Casimir inequalities for a spin-(½, ½, 1, 1, ½) Heisenberg strip with five sites, one hexagon and one pendant spin per cell

Each cell n ∈ ℤ has spins aₙ, bₙ, cₙ, dₙ and fₙ of lengths ½, ½, 1, 1 and ½ (ħ = 1), and

H = Σₙ [aₙ·bₙ + aₙ·dₙ + dₙ·bₙ₊₁ + bₙ·cₙ + cₙ·aₙ₊₁ + dₙ·fₙ].

Bound the ground-state energy per cell, e, in exact rationals by adding angular momenta.

Bounds and percentage ranges are rounded outwards (lower ends down, upper ends up), but a fraction's decimal after ≈ is rounded to the nearest. The gap and percentages come from the printed bounds.

Averaged over n, let x = ⟨aₙ·bₙ⟩, y = ⟨aₙ·dₙ + dₙ·bₙ₊₁⟩/2, z = ⟨bₙ·cₙ + cₙ·aₙ₊₁⟩/2 and u = ⟨dₙ·fₙ⟩, so that e = x + 2y + 2z + u. A block here is two groups of spins, with one coupling inside each and one between them. The pairs in a group of total length A add up to [A(A + 1) − Σs(s + 1)]/2, and groups of lengths A ≥ B have a scalar product in [−B(A + 1), AB]. A block's lowest level, averaged over its images under the lattice's symmetries, is a linear inequality on the means, and a linear program combines these.

Single bonds give x ≥ −3/4, y ≥ −1, z ≥ −1 and u ≥ −1, so e ≥ −3/4 − 2 − 2 − 1 = −23/4 = −5.75.

Blocks of three spins:
- a₁·(b₁ + d₁) ≥ −½×(3/2 + 1), so x + y ≥ −5/4 (the last optimum had −7/4).
- b₁·(a₁ + c₁) ≥ −½×(3/2 + 1), so x + z ≥ −5/4 (was −7/4).
- b₂·(d₁ + c₂) ≥ −½×(2 + 1), so y + z ≥ −3/2 (was −2).
Then e = (1/2)(x + y) + (1/2)(x + z) + (3/2)(y + z) + u ≥ −5/8 − 5/8 − 9/4 − 1 = −9/2 = −4.5. An optimal point is x = −1/2, y = −3/4, z = −3/4, u = −1.

Blocks of four spins:
- b₂·(d₁ + a₂ + c₂) ≥ −½×(5/2 + 1), so x + y + z ≥ −7/4 (was −2).
Then e = (x + y + z) + (y + z) + u ≥ −7/4 − 3/2 − 1 = −17/4 = −4.25. An optimal point is x = −1/4, y = −1/2, z = −1, u = −1. Such blocks of five or six gain nothing in x, y, z and u alone.

All two-group blocks of up to six among seven consecutive spins (ordered a₁, b₁, c₁, d₁, f₁, a₂, …), with 21 unknowns, stay at −17/4.

From above, take products of blocks in which two groups at full length are coupled to their least total spin. The projection theorem gives the moments, and a bond between blocks has their product. Periods of 1 and 2 cells were searched.
- Single spins, repeated every two cells: point a₁, c₁, f₁, b₂, d₂ up and b₁, d₁, a₂, c₂, f₂ down. Then x = −1/4, y = −1/2, z = −1/2 and u = −1/2, so e ≤ −11/4 = −2.75.
- Pairs, repeated every two cells: couple d₁ with f₁ to total spin ½, pointing down, so that ⟨d₁·f₁⟩ = −1, ⟨dᶻ₁⟩ = −2/3 and ⟨fᶻ₁⟩ = 1/6; likewise d₂ with f₂, pointing up; point a₁, c₁, b₂ up and b₁, a₂, c₂ down. Then x = −1/4, y = −1/3, z = −1/2 and u = −1, so e ≤ −35/12 ≈ −2.9167.
- Up to five spins, repeated every two cells: couple c₁ + d₂ (spin 2) with a₂ + f₂ (spin 1) to total spin 1, pointing up, so that, for example, ⟨c₁·a₂⟩ = −3/4, ⟨cᶻ₁⟩ = 3/4 and ⟨aᶻ₂⟩ = −1/4; likewise d₁ + c₂ with f₁ + b₂, pointing down; point a₁ up and b₁ down. Then x = (−1/4 − 1/16)/2 = −5/32, y = (−2×3/8 − 2×3/4)/4 = −9/16, z = (−2×3/8 − 2×3/4)/4 = −9/16 and u = −3/4, so e ≤ −101/32 ≈ −3.1563.

Numerically, locally translation-invariant density matrices on 9 spins certify e ≥ −4.033 (1 s for the best cluster tried), and a matrix-product state of bond dimension 32 certifies e ≤ −3.890 (1 s). The gap between the rational bounds −17/4 and −101/32 is 1.094, about 28% of |e| ≈ 3.890. By the numerical bounds, the rational lower bound's own error is 19 to 33% of that gap.

The matrix-product state has x = −0.228, y = −0.614, z = −0.747 and u = −0.941 (uncertified). Its excess over −17/4, which includes its own error, is the sum of each inequality's slack times its multiplier:

inequality | slack | multiplier | product
x + y + z ≥ −7/4 | 0.161 | 1 | 0.161
y + z ≥ −3/2 | 0.139 | 1 | 0.139
u ≥ −1 | 0.059 | 1 | 0.059

These products, from the rounded means, add up to 0.359.